Quantum free energy of a sextic oscillator at T = 1

With ħ and Boltzmann's constant 1, H = p²/2 + V on the whole line, and V = 4x⁶ + (1/2)x². Bound F = −T ln Z, where Z = tr e^(−H/T).

Bounds are rounded outwards (lower ones down, upper ones up), and the gaps between them come from the printed numbers, unless stated otherwise.

Take a Gaussian state centred at 0 with variances 1/6 in x and 7/4 in p. By Wick, ⟨x⁶⟩ = 5/72 and ⟨x²⟩ = 1/6, so ⟨H⟩ = 7/8 + 5/18 + 1/12 = 89/72. The variances' product is (n + ½)² = 7/24, and that Bose occupation n gives the entropy S = (n + 1)ln(n + 1) − n ln n ≈ 0.16975. Any state has ⟨H⟩ − TS ≥ F (Gibbs–Bogoliubov), so F ≤ 1.0664.

Oscillator states |n⟩ of frequency 10/3 have ⟨H⟩ = (27/100)n³ + (81/200)n² + (707/300)n + 1333/1200, whose lowest values are 1.111, 4.143, 9.604, 19.116, 34.298. By Peierls's inequality their Boltzmann factors sum to at most Z, so all those with n ≤ 39 together give F ≤ 1.0636.

From below, V = (11/6)x² − 8/27 + P with P = (4x² + 8/3)(x² − 1/3)² ≥ 0. Dropping P lowers every level, and leaves a harmonic well with floor −8/27 and ω² = 11/3. The floor plus T ln(2 sinh(ω/2T)), about −0.2963 + 0.7980, gives F ≥ 0.5017.

Golden–Thompson, tr e^(A+B) ≤ tr e^A e^B, puts F above its classical value: Z ≤ √(T/2π) ∫e^(−V/T). The first factor is 0.39894, and interval arithmetic puts the integral at most 1.3386, so F ≥ 0.6273. Keeping ω²x²/2 with the kinetic energy, for ω = 5/2, Mehler's kernel gives Z ≤ √(ω/(2π sinh(ω/T))) ∫exp((κx² − V)/T) with κ = ω²/2 − Tω tanh(ω/2T) ≈ 1.004. The first factor is 0.25645, and with κ unrounded the integral is at most 1.6382, so F ≥ 0.8672.

Jensen's inequality for paths about their centroid (Feynman–Hibbs) smears V with variance 1/(12T) = 1/12 into 4x⁶ + 5x⁴ + (7/4)x² + 11/144. The same formula then bounds Z from below, with an integral of at least 0.861526, so F ≤ 1.0680. Binding paths to their centroid with frequency ω = 7/2 (Feynman–Kleinert) cuts the variance to v = (T/ω²)(u coth u − 1) ≈ 0.070121, where u = ω/2T, and adds T ln(sinh u/u) − ω²v/2 ≈ 0.03708. The potential is then about 4x⁶ + 4.207x⁴ + 1.385x² + 0.09283. Unrounded, it gives an integral of at least 0.89867, so F ≤ 1.0258.

Another split, picked for its gap in a larger basis, is V = (25/2)x² − 8 + P with P = (4x² + 8)(x² − 1)². Now keep P, and let Π project on the harmonic well's lowest states. The levels of ΠHΠ bound F from above. Replacing P by the smaller PΠ(ΠPΠ)⁻¹ΠP (Bazley–Fox) bounds it from below, and changes only finitely many harmonic levels, so the rest sum exactly. Gaps are relative to the estimated mean energy above V's minimum, Δ ≈ 1.22.
states | F ≥ | F ≤ | gap/Δ | time
2 | 0.765 | 1.310 | 45% | <0.01 s
4 | 0.986 | 1.004 | 1.5% | <0.01 s
6 | 0.990 | 1.002 | 0.98% | <0.01 s
8 | 0.9922 | 0.9934 | 0.098% | <0.01 s
12 | 0.99263 | 0.99276 | 0.011% | <0.01 s
16 | 0.9926681 | 0.9926767 | 0.00070% | <0.01 s
24 | 0.9926694 | 0.9926696 | 1.6×10⁻⁵% | <0.01 s
With 8 states the first levels lie in [1.0519, 1.0528], [3.857, 3.864], [7.89, 7.92], [12.84, 12.92], [18.47, 19.11]. With the first split, 12 states would leave an unrounded gap of 0.85% of Δ.

These are the bounds on F over a range of temperatures, with each simple method's parameters chosen anew.
T | harmonic: F ≥ | classical: F ≥ | Mehler: F ≥ | 24 states | Gaussian: F ≤ | Peierls: F ≤ | Hibbs: F ≤ | Kleinert: F ≤
4 | −2.581 | −1.414 | −1.277 | [−1.172, −1.171] | −0.799 | −0.943 | −1.161 | −1.164
2 | −0.222 | 0.262 | 0.441 | [0.556, 0.557] | 0.716 | 0.678 | 0.585 | 0.574
1 | 0.501 | 0.627 | 0.867 | [0.992, 0.993] | 1.067 | 1.064 | 1.068 | 1.026
1/2 | 0.657 | 0.570 | 0.900 | [1.050, 1.051] | 1.108 | 1.107 | 1.351 | 1.099
1/4 | 0.673 | 0.419 | 0.855 | [1.052, 1.053] | 1.108 | 1.108 | 3.202 | 1.106